Is there a bond in the 9kφ state of BH⁵⁺?

An electron in ℝ³ has H = −½Δ − 5/r_A − 1/r_B in atomic units, with A and B fixed R apart. In ξ = (r_A+r_B)/R and η = (r_B−r_A)/R, the level that becomes 9k in the united atom, 9kφ, has axial angular momentum m = 3, one node in ξ and 4 nodes in η. With its energy E(R), does W = E + 5/R have a well, or dip under its limit at infinite R?

Bounds are rounded outwards (lower ones down, upper ones up), with distances after "good to" rounded up. The percentage and the limit on t come from the printed numbers, and are rounded down.

5fφ, 6gφ, 7hφ, 8iφ and 9kφ never cross, so at large R they end at −1/2 (n = 5 on A), −25/72 (n = 6 on A), −25/98 (n = 7 on A), −25/128 (n = 8 on A) and −25/162 (n = 9 on A), 9kφ with parabolic numbers n₁ = 1, n₂ = 4. There W ≈ −25/162 + 4/R − 81/(10R²) + 1053/(25R³) (uncertified), which repels at long range through the charges 1 and 4 of the fragments.

With E = −2p²/R², 2r_Ar_B(H−E) is the sum of X = −∂(ξ²−1)∂ + 9/(ξ²−1) + p²(ξ²−1) − 6Rξ on ξ > 1 and Y = −∂(1−η²)∂ + 9/(1−η²) + p²(1−η²) − 4Rη on |η| < 1. X's second eigenvalue α and Y's fifth β grow with p and cancel at the level, so 9kφ lies above a trial energy exactly when α + β > 0 there. On Laguerre and Legendre series, X and Y are diagonal plus a sum of squares. Dropping the squares beyond a cut gives exact floors under α and β, and zeroing the coefficients beyond it gives ceilings. At R = 27, cuts at N Laguerre and L Legendre terms give:
N | L | W ≥ | W ≤ | above −25/162?
3 | 6 | −0.225 | 0.037 | undecided
3 | 8 | −0.126 | 0.014 | yes
3 | 10 | −0.071 | 0.000 | yes
4 | 12 | −0.025 | −0.010 | yes
4 | 14 | −0.015 | −0.012 | yes
5 | 16 | −0.013 | −0.012 | yes

By the virial theorem the product RE falls as R grows, with slope −⟨−½Δ⟩. So a floor under E at R keeps W ≥ −25/162 inwards as far as (RE + 5)/(−25/162). From R = 150:
E(150) ≥ −0.162, so RW ≥ 150×(−0.162) + 5 = −19.3, good to 126.
E(126) ≥ −0.163, so RW ≥ 126×(−0.163) + 5 = −15.538, good to 101.
E(101) ≥ −0.165, so RW ≥ 101×(−0.165) + 5 = −11.665, good to 76.
E(76) ≥ −0.169, so RW ≥ 76×(−0.169) + 5 = −7.844, good to 51.
E(51) ≥ −0.177, so RW ≥ 51×(−0.177) + 5 = −4.027, good to 27.
E(27) ≥ −0.199, so RW ≥ 27×(−0.199) + 5 = −0.373, good to 3.
E(3) ≥ −0.223, so RW ≥ 3×(−0.223) + 5 = 4.331, which isn't negative.
These 7 steps (0.1 s) prove W ≥ −25/162 for all R ≤ 150. They exclude neither a well above −25/162 nor one beyond 150. The 4/R alone would allow steps of 4/(25/162) ≈ 25.9; the first is 24, and the shortest but the last 24.

At R = 27, E ≤ −0.1980 lies at least 0.0436 under −25/162, which is at least 23.5% of the repulsion 5/27. Multiplying both charges by t and dividing R by t multiplies E by t² and the repulsion by t³, so 9kφ would dip under its limit for t < 0.235.